A wire network of six cells at flux 1/3 per square

· · 1 · ·
· 1 1 1 2
· 1 1 1 ·
3 4 5 6 ·
3 · · · ·

Equal digits mark the unit squares of one cell, and thin wires follow the cells' outlines. With f = 1/3 flux quanta per square, bound the lowest eigenvalue λ of (−i d/ds − a)², where a is the vector potential along a wire and junctions are Kirchhoff. In a superconductor, λ sets the Little–Parks shift of Tc.

Bounds are rounded outwards (lower ones down, upper ones up). Percentages come from the printed bounds.

From the picture's lower left corner, the junctions are at A(4, 4), B(4, 3), C(1, 2), D(2, 2), E(3, 2), F(4, 2), G(1, 1), H(2, 1), I(3, 1). A ring of length P whose flux is δ from an integer costs at least (2πδ/P)². Share out each wire's kinetic energy among rings:

cells enclosed | wires | P | flux | level | share | share×level ≥
1 | AB AC BF CD DE EF | 12 | 7/3 | π²/324 | 3/4 | 0.0228
2 | AB AB′ | 4 | 1/3 | π²/36 | 1/4 | 0.0685
3 | CG CG′ | 6 | 2/3 | π²/81 | 1/4 | 0.0304
4 | CD CG DH GH | 4 | 1/3 | π²/36 | 1/4 | 0.0685
5 | DE DH EI HI | 4 | 1/3 | π²/36 | 1/4 | 0.0685
6 | EF EI FI | 4 | 1/3 | π²/36 | 1/4 | 0.0685
1, 2, 4, 5, 6 | AB′ AC BF CG FI GH HI | 16 | 11/3 | π²/576 | 1/4 | 0.0042

No wire's shares may exceed 1 in all, and each wire collects share×level from every ring through it. The phase θ is for later.

wire | cells beside it | ℓ | θ = 2πf∫x dy | share used | cost per probability
AB | 1, 2 | 1 | −8π/3 | 1 | 0.0228 + 0.0685 = 0.0913
AB′ | 2 | 3 | −10π/3 | 1/2 | 0.0685 + 0.0042 = 0.0727
AC | 1 | 7 | −2π/3 | 1 | 0.0228 + 0.0042 = 0.0270
BF | 1 | 1 | −8π/3 | 1 | 0.0228 + 0.0042 = 0.0270
CD | 1, 4 | 1 | 0 | 1 | 0.0228 + 0.0685 = 0.0913
CG | 3, 4 | 1 | −2π/3 | 3/4 | 0.0304 + 0.0685 + 0.0042 = 0.1031
CG′ | 3 | 5 | 2π/3 | 1/4 | 0.0304
DE | 1, 5 | 1 | 0 | 1 | 0.0228 + 0.0685 = 0.0913
DH | 4, 5 | 1 | −4π/3 | 1/2 | 0.0685 + 0.0685 = 0.1370
EF | 1, 6 | 1 | 0 | 1 | 0.0228 + 0.0685 = 0.0913
EI | 5, 6 | 1 | −2π | 1/2 | 0.0685 + 0.0685 = 0.1370
FI | 6 | 2 | −8π/3 | 1/2 | 0.0685 + 0.0042 = 0.0727
GH | 4 | 1 | 0 | 1/2 | 0.0685 + 0.0042 = 0.0727
HI | 5 | 1 | 0 | 1/2 | 0.0685 + 0.0042 = 0.0727

The cheapest wire bounds the whole, so λ ≥ 0.0270, set by AC and BF. From above, London's trial state has constant modulus. If its phase winds (3, 0, 1, 0, 0, 0) times around the cells, its loop currents 2πj obey Kirchhoff's equations, with lengths as resistances and winding − flux as the source:

12j₁ − j₂ − j₄ − j₅ − j₆ = 3 − 7/3
−j₁ + 4j₂ = −1/3
6j₃ − j₄ = 1 − 2/3
−j₁ − j₃ + 4j₄ − j₅ = −1/3
−j₁ − j₄ + 4j₅ − j₆ = −1/3
−j₁ − j₅ + 4j₆ = −1/3

Thus j ≈ (0.0204, −0.0782, 0.0387, −0.1014, −0.1314, −0.1111), and Σj×(right side) ≈ 0.1672. Times 4π², over the total length 27, this gives λ ≤ 0.2445. The windings (2, 0, 1, 0, 1, 0) give the next-lowest value, 0.2642.

Solving on each wire gives an exact count. The levels below k² number Σ⌊kℓ/π⌋ plus the negative pivots of the Hermitian matrix with diagonal Σ cot kℓ and off-diagonals −Σexp(iθ)/sin kℓ.

Here every kℓ is below π, so only the pivots count.

k | pivots, A to I | count
0.3342 | 2.55, 3.62, 3.35, 5.87, 7.06, 2.84, 1.78, 1.41, 0.138 | 0
0.3343 | 2.55, 3.62, 3.34, 5.86, 7.05, 2.83, 1.76, 1.34, −0.122 | 1

The count gives 0.111689 ≤ λ ≤ 0.111757. The rings reach 24% of that upper bound, and London's exceeds it by 119%.

The three methods at this and other fields:

flux f | rings' bound, best shares | λ | London's bound | windings
1/16 | 0.0219 | 0.0385 to 0.0386 | 0.0436 | (1, 0, 0, 0, 0, 0)
1/8 | 0.0219 | 0.0445 to 0.0446 | 0.0546 | (1, 0, 0, 0, 0, 0)
3/16 | 0.0484 | 0.0883 to 0.0884 | 0.144 | (2, 0, 0, 0, 0, 0)
1/4 | 0.0446 | 0.0971 to 0.0972 | 0.172 | (2, 0, 1, 0, 0, 0)
1/3 | 0.0291 | 0.111689 to 0.111757 | 0.245 | (3, 0, 1, 0, 0, 0)
3/8 | 0.0366 | 0.109 to 0.110 | 0.255 | (3, 0, 1, 0, 1, 0)
1/2 | 0.0593 | 0.102 to 0.103 | 0.311 | (4, 0, 1, 0, 1, 0)